Temple's bound for H₇⁶⁺ as a piece of the face-centred cubic lattice

Nuclei 1–7, each of charge 1, are fixed at (0,0,0), (0,0,2), (0,1,1), (1,1,2), (2,0,2), (2,1,1) and (2,2,2), in units of 1.5/√2. An electron in ℝ³, at distances r₁, …, r₇ from them, has H = −½Δ − 1/r₁ − … − 1/r₇ in atomic units. We enclose its ground energy E from a trial function's mean ⟨H⟩ and variance σ².

Bounds are rounded outwards (lower ones down, upper ones up), and gaps come from the printed numbers. Each basis's ⟨H⟩ and Eckart's numerator are rounded up, and ρ and Eckart's denominator down.

The point group is C₁, and no two sites are equivalent. The distances, which the sums use unrounded, are
site | to 1 | to 2 | to 3 | to 4 | to 5 | to 6 | to 7 | others' charge/distance, summed | ⟨H⟩ in its 1s orbital
1 | 0 | 2.12 | 1.5 | 2.60 | 3 | 2.60 | 3.67 | 2.51 | −2.89
2 | 2.12 | 0 | 1.5 | 1.5 | 2.12 | 2.60 | 3 | 2.99 | −3.28
3 | 1.5 | 1.5 | 0 | 1.5 | 2.60 | 2.12 | 2.60 | 3.24 | −3.46
4 | 2.60 | 1.5 | 1.5 | 0 | 1.5 | 1.5 | 1.5 | 3.72 | −3.80
5 | 3 | 2.12 | 2.60 | 1.5 | 0 | 1.5 | 2.12 | 2.99 | −3.28
6 | 2.60 | 2.60 | 2.12 | 1.5 | 1.5 | 0 | 1.5 | 3.24 | −3.46
7 | 3.67 | 3 | 2.60 | 1.5 | 2.12 | 1.5 | 0 | 2.80 | −3.10

If ρ is at most the next level, then ⟨(H−E)(H−ρ)⟩ ≥ 0, so E ≥ ⟨H⟩ − σ²/(ρ − ⟨H⟩) once ⟨H⟩ < ρ. Birman–Schwinger with N Sturmian shells on each of the 7 sites and a bounded tail certifies these floors under the first three levels:
N | lowest | second | third | time
2 | −5.06 | −4.76 | −4.56 | 40 ms
4 | −4.32 | −3.60 | −3.23 | 90 ms
6 | −4.29 | −3.52 | −3.14 | 0.5 s
8 | −4.276 | −3.508 | −3.126 | 4.3 s
So take ρ = −3.51.

As a first trial function u, add up
e^(−2r₁²);
3e^(−2r₂²);
5e^(−2r₃²);
4e^(−0.25r₄²) + 10e^(−2r₄²);
4e^(−2r₅²);
e^(−0.25r₆²) + 5e^(−2r₆²);
−e^(−0.25r₇²) + 3e^(−2r₇²).
With T = −½Δ and V = T − H, normalized u has ⟨T⟩ = 0.806, ⟨V⟩ = 4.893, ‖Tu‖² = 2.45, 2⟨Tu,Vu⟩ = 10.79 and ⟨V²⟩ = 26.29. So ⟨H⟩ is in [−4.088, −4.087] and σ² = ‖Hu‖² − ⟨H⟩² ≈ 2.45 − 10.79 + 26.29 − 16.71, from unrounded integrals, is at most 1.25, which gives E ≥ −4.088 − 1.25/0.577 ≥ −6.26.

Now give each site Gaussians with exponents 0.05×2.5ʲ, j = 0–31 for s, 1–10 for p, 1–6 for d and 2–4 for f; the interval integrals take 31 s. Temple uses the Ritz vector, and Lehmann's bound is Temple's maximized over the basis, which grows in j or in angular momentum, whichever gives the smaller σ². The split is the percentage of σ² within 0.08 of a site, from 0.08 to 0.8, and beyond 0.8 (uncertified).
basis | size | ⟨H⟩ | σ² ≤ | split | Temple | Lehmann | its gap/(−E)
s, j≤3 | 28 | −4.176 | 0.933 | 33/51/16 | −5.58 | −5.51 | 31%
s, j≤6 | 49 | −4.217 | 0.520 | 59/23/18 | −4.96 | −4.90 | 16%
s, j≤10 | 77 | −4.218 | 0.233 | 29/32/39 | −4.55 | −4.52 | 7.1%
sp, j≤10 | 287 | −4.2689 | 0.0679 | 90/5/5 | −4.359 | −4.356 | 2.0%
sp, j≤15 | 322 | −4.2689 | 0.0129 | 52/22/26 | −4.286 | −4.285 | 0.38%
spd, j≤15 | 532 | −4.26986 | 0.00669 | 97/2/1 | −4.2787 | −4.2784 | 0.20%
spd, j≤20 | 567 | −4.26986 | 0.000861 | 77/15/8 | −4.2710 | −4.2710 | 0.027%
spd, j≤25 | 602 | −4.269862 | 0.000292 | 33/44/23 | −4.27025 | −4.27016 | 0.0070%
spdf, j≤25 | 749 | −4.269871 | 0.000101 | 71/19/10 | −4.27001 | −4.26999 | 0.0028%
spdf, j≤31 | 791 | −4.2698713 | 3.84×10⁻⁵ | 25/49/26 | −4.269922 | −4.269910 | 0.00091%
In the last row Temple's bound is 3.84×10⁻⁵/0.760 ≈ 5.1×10⁻⁵ under ⟨H⟩, and beats the Sturmian floor −4.276.

Raising the top exponent from 46566 to 4.5×10⁶ divides σ² by 7.8 and lifts Temple's bound by 0.0077, while the unrounded ⟨H⟩ moves by 5×10⁻⁹. A missing cusp costs variance in proportion to (charge × ψ)² at the site. The best ψ has |ψ| = 0.085 at {1}, |ψ| = 0.25 at {2}, |ψ| = 0.32 at {3}, |ψ| = 0.61 at {4}, |ψ| = 0.27 at {5}, |ψ| = 0.35 at {6} and |ψ| = 0.19 at {7}, which, counting every site, predicts shares of 1%, 8%, 13%, 48%, 9%, 16% and 5%; within 0.08 of the sites, the row spd, j≤15 has 1%, 8%, 13%, 48%, 9%, 16% and 5%.

Leaving out some of the 791 functions moves the two unrounded bounds as follows:
left out | ⟨H⟩ rises by | Lehmann falls by
j>10 | 4.8×10⁻⁶ | 0.079
exponents up to 0.125 | 6.2×10⁻⁸ | 1.3×10⁻⁶
p | 0.0010 | 0.018
d | 0.00047 | 0.0035
f | 8.4×10⁻⁶ | 0.00017
those on {1} | 0.00035 | 0.0012
those on {2} | 0.0023 | 0.0051
those on {3} | 0.0036 | 0.0056
those on {4} | 0.013 | 0.23
those on {5} | 0.0025 | 0.010
those on {6} | 0.0036 | 0.0096
those on {7} | 0.0015 | 0.0044

The second level's floor from N = 2, −4.76, is under E itself and can't serve as ρ. With ρ = −3.6 from N = 4, Temple's last gap would be 5.7×10⁻⁵ in place of 5.1×10⁻⁵. Lehmann's method with two levels under ρ = −3.13 gives E ≥ −4.269897. Its floor for the second level, with the second Ritz value, puts that level in [−3.498468, −3.498385], which is [0.77140, 0.77152] above E. By Eckart's inequality, at most (⟨H⟩ − E)/(ρ − E) ≤ 2.6×10⁻⁵/0.759 ≤ 3.5×10⁻⁵ of the last Ritz vector's squared norm lies outside the true state. Altogether −4.269897 ≤ E ≤ −4.2698713.